The mixture A₅B in a three-dimensional trap, with Gaussian forces

Five bosons A of mass 1 and one particle B of mass 2 move in ℝ³, each with p²/2m + ½mx² (ħ = ω = 1). A pair at distance r has V = 2 exp(−r²) for AA and V = −6 exp(−r²) for AB. E is the ground-state energy.

Bounds, including those on the pairs' levels, are rounded outwards (lower ones down, upper ones up). The gap and percentages come from the printed numbers.

The total mass is 5 + 2 = 7. Post's identity makes H − 3/2 a sum of pair terms ½wp² + ½kr² + V, with k = mm′/7 and w = (m + m′)²/(7mm′). Bazley's projection certifies their levels.
pair | number | k | w | √(wk) | first order | level ≥
AA | 10 | 1/7 | 4/7 | 0.2857 | 0.4286 + 0.3849 | 0.6480
AB | 5 | 2/7 | 9/14 | 0.4286 | 0.6429 − 1.5179 | −2.3985
So E ≥ 1.5 + 10 × 0.6480 − 5 × 2.3985 = −4.0125.

The internal kinetic energy of A₅ can be reshared, since any normalized mix of pᵢ − P/N, pⱼ − P′/N′ and two species' relative momentum is conjugate to r, with P and P′ their total momenta. A share s from N bosons of total mass M gives like pairs w = 4s/M, and n unlike pairs √w = Σ√(s(N − 1)²/Mn) + √((M + M′)²/7MM′n). A gives 0.1 (was 5/7) to AA and 0.9 (was 2/7) to AB (0.29 s to optimize).
pair | w, rounded down | √(wk) | first order | level ≥
AA | 0.1 × 4/5 ≥ 0.080000 | 0.1069 | 0.1604 + 0.8652 | 0.4417
AB | [√(0.9 × 16/25) + √(7/50)]² ≥ 1.2839 | 0.60566 | 0.9085 − 1.0888 | −1.2871
Now E ≥ 1.5 + 10 × 0.4417 − 5 × 1.2871 = −0.5185.

From above take exp(−½Σar²), with a = 0.077 for AA and 0.91 for AB. A pair has ⟨r²⟩ = (3/2)R and ⟨exp(−r²)⟩ = (1 + R)^(−3/2), where R is its resistance in a network of conductances a. Modes within A have stiffness 5 × 0.077 + 1 × 0.91 = 1.295. Energies are rounded up.
pair | R | (3/4)a(1/m + 1/m′) | (3/4)kR | ⟨V⟩ | all such pairs
AA | 2/1.295 ≈ 1.5444 | 0.1155 | 0.1655 | 0.4928 | 7.7380
AB | (4/5)/1.295 + 1/4.550 ≈ 0.83754 | 1.0238 | 0.1795 | −2.4087 | −6.0270
With the centre of mass, E ≤ 3.2110.

So −0.5185 ≤ E ≤ 3.2110. The gap 3.7295 is 22% of the trial state's Σ|⟨V⟩| = 17.0, and resharing closed 48% of Post's. Gaussians of the unrounded widths overshoot the reshared levels by totals of 2.5545 for AA and 1.0380 for AB, leaving 0.1370 for the trial state's extra kinetic energy and rounding. Attraction wins, as E is below the free 9. Without the trap this state has internal energy −0.841 or less, so some of the atoms bind by themselves.

Changing only AB gives:
V for AB | A's share to AB | Post | reshared | upper
6 exp(−r²) | 0.31 | 14.095 | 14.097 | 16.192
−3 exp(−r²) | 0.77 | 5.072 | 6.447 | 8.382
−12 exp(−r²) | 0.96 | −25.466 | −18.285 | −11.737